30 strictly correlated electrons in a harmonic dot

In the continuous plane, 30 electrons have the angle-averaged density ρ of oscillator orbitals of unit length, with four internal states. By radial nodes and angular momentum, the occupations are 4 in (0, 0), 8 in (0, 1), 8 in (0, 2), 4 in (1, 0) and 6 in (0, 3). Pairs at distance d repel with w = 1/d. V is the least mean repulsion of any plan, a joint distribution of the 30 positions with density ρ.

Bounds on V and on integrals are rounded outwards (lower ones down, upper ones up), and percentages come from the printed numbers unless stated otherwise. The tangent's constant term is rounded down.

For a closed-form bound, project each position stereographically to a unit vector X in three dimensions, with r = 1.3 on the equator. Then 1/d = cc′/|X − X′| for c² = 2.6/(1.69 + r²). By its tangent in |X − X′|² near 1.45², 1/|X − X′| is at least 0.7064 + 0.328 X·X′. The pair sums are squares of Σc and ΣcX less self-terms, and a mean square is at least the squared mean. With ∫ρc ≥ 24.89, ∫ρc² ≤ 21.66 and |∫ρcX| ≥ 0.68, this gives V ≥ ½[0.7064(24.89² − 21.66) + 0.328(0.68² − 21.66)] ≥ 207.

Upper bounds. The mean number N(r) within r is 1, 2, … at r = 0.364, 0.529, 0.661, 0.775, 0.874, 0.963, 1.04, 1.12, 1.18, 1.25, 1.30, 1.36, 1.42, 1.47, 1.52, 1.58, 1.63, 1.68, 1.73, 1.79, 1.85, 1.91, 1.97, 2.04, 2.11, 2.20, 2.30, 2.44, 2.64. Cut ρ into 3000 thin annuli of equal weight, deal them into 100 equally likely configurations, optimize each one's angles and rotate it at random. Placing electrons at N(r) = t, 1 + t, 2 + t, … for 0 < t < 1 gives V ≤ 259.060, the zigzag t, 2 − t, 2 + t, 4 − t, 4 + t, … gives 258.942, and annealing the deal gives 258.643 (21 s).

Lower bounds. Suppose w ≥ g = u(r) + u(r′) + Σ_{l≤L} K_l(r, r′) cos lθ at all radii and mutual angles θ, where each kernel K_l is positive semidefinite. Summed over all pairs and self-pairs, its term is a sum of squared multipole moments, which average at least those of ρ (zero for l > 0). So V ≥ 29∫ρu + ½∬ρρK₀ − ½Σ∫ρK_l(r, r). A semidefinite program finds g in 22 radial splines, and interval arithmetic checks it everywhere, lowering it slightly where needed. Gaps to the best plan are relative to its repulsion:
L | unknowns | V ≥ | gap | time | g at r = r′ = 1.5
0 | 253 | 159.712 | 38% | 5 s | 0.333
1 | 506 | 209.920 | 19% | 11 s | 0.471 + 0.225 cos θ
2 | 759 | 232.120 | 10% | 10 s | 0.554 + 0.344 cos θ + 0.123 cos 2θ
3 | 1012 | 243.605 | 5.8% | 9 s | 0.613 + 0.435 cos θ + 0.200 cos 2θ + 0.079 cos 3θ
4 | 1265 | 250.023 | 3.3% | 15 s | 0.656 + 0.503 cos θ + 0.258 cos 2θ + 0.129 cos 3θ + 0.052 cos 4θ
6 | 1771 | 255.877 | 1.1% | 17 s | 0.715 + 0.600 cos θ + 0.341 cos 2θ + 0.200 cos 3θ + 0.113 cos 4θ + 0.058 cos 5θ + 0.022 cos 6θ
8 | 2277 | 257.770 | 0.34% | 26 s | 0.752 + 0.665 cos θ + 0.398 cos 2θ + 0.250 cos 3θ + 0.156 cos 4θ + 0.094 cos 5θ + 0.053 cos 6θ + 0.026 cos 7θ + 0.010 cos 8θ
12 | 3289 | 258.431 | 0.082% | 57 s | 0.779 + 0.713 cos θ + 0.441 cos 2θ + 0.289 cos 3θ + 0.191 cos 4θ + 0.124 cos 5θ + 0.078 cos 6θ + 0.047 cos 7θ + 0.027 cos 8θ + 0.014 cos 9θ + 0.006 cos 10θ + 0.002 cos 11θ + 0.001 cos 12θ

So 258.431 ≤ V ≤ 258.643. What follows is uncertified. In the best plan, multipole fluctuations account for 3% of the unrounded gap (l = 1), 3% (l = 2), 3% (l = 5) and 2% (l = 8). The rest is any other l, w − g on the plan's pairs, and discretization.

The bound's derivative approximates the Kantorovich potential v = δV/δρ; a trap −v would balance the repulsion. The last three columns are averages over the best plan, for an electron at r and for the count within r:
r | N(r) | ρ | v − v(3) | r² × outward force | distance to nearest neighbour | count's variance
0.16 | 0.20 | 2.5 | 13.1 | 0.03 | 0.69 | 0.2
0.28 | 0.60 | 2.4 | 13.0 | 0.12 | 0.65 | 0.2
0.75 | 3.77 | 1.9 | 12.0 | 1.62 | 0.70 | 0.4
1 | 6.46 | 2.0 | 11.2 | 3.56 | 0.72 | 0.3
1.3 | 10.92 | 2.1 | 9.90 | 8.58 | 0.73 | 1.0
1.4 | 12.69 | 2.1 | 9.37 | 10.99 | 0.72 | 0.6
1.6 | 16.46 | 1.9 | 8.14 | 16.95 | 0.73 | 0.9
1.8 | 20.18 | 1.6 | 6.75 | 23.26 | 0.75 | 1.4
2 | 23.44 | 1.2 | 5.31 | 28.33 | 0.79 | 0.5
2.2 | 25.99 | 0.78 | 3.96 | 31.02 | 0.89 | 0.6
2.8 | 29.46 | 0.12 | 0.790 | 33.32 | 1.2 | 0.2
3 | 29.77 | 0.054 | 0 | 33.13 | 1.3 | 0.2

How closely the rounded series for g follow w at r = r′ = 1.5 (rounded and not yet lowered, they can slightly exceed it):
θ | w | L = 1 | L = 2 | L = 4 | L = 12
15° | 2.554 | 0.688 | 0.993 | 1.483 | 2.138
30° | 1.288 | 0.666 | 0.913 | 1.195 | 1.288
45° | 0.871 | 0.630 | 0.797 | 0.868 | 0.868
60° | 0.667 | 0.584 | 0.665 | 0.624 | 0.666
75° | 0.548 | 0.529 | 0.537 | 0.498 | 0.547
90° | 0.471 | 0.471 | 0.431 | 0.450 | 0.473
105° | 0.420 | 0.413 | 0.358 | 0.420 | 0.419
120° | 0.385 | 0.359 | 0.321 | 0.379 | 0.386
150° | 0.345 | 0.276 | 0.318 | 0.323 | 0.345
180° | 0.333 | 0.246 | 0.333 | 0.334 | 0.334

Each program's dual is a relaxed pair distribution. In any plan 30 + 2⟨Σ_{i<j} cos lθ⟩ is a mean square, but these distributions need to keep it nonnegative only for l ≤ L:
l | L = 1 | L = 2 | L = 4 | L = 12 | plan
1 | 0.1 | 0.2 | 0.2 | 0.1 | 0.1
2 | −831 | 0.5 | 0.5 | 1.3 | 1.5
3 | 115 | −815 | 3 | 1.2 | 0.9
4 | 872 | 131 | 1.6 | 1.2 | 1.8
5 | −108 | 91 | −734 | 10 | 9
6 | −782 | 832 | 154 | 8 | 8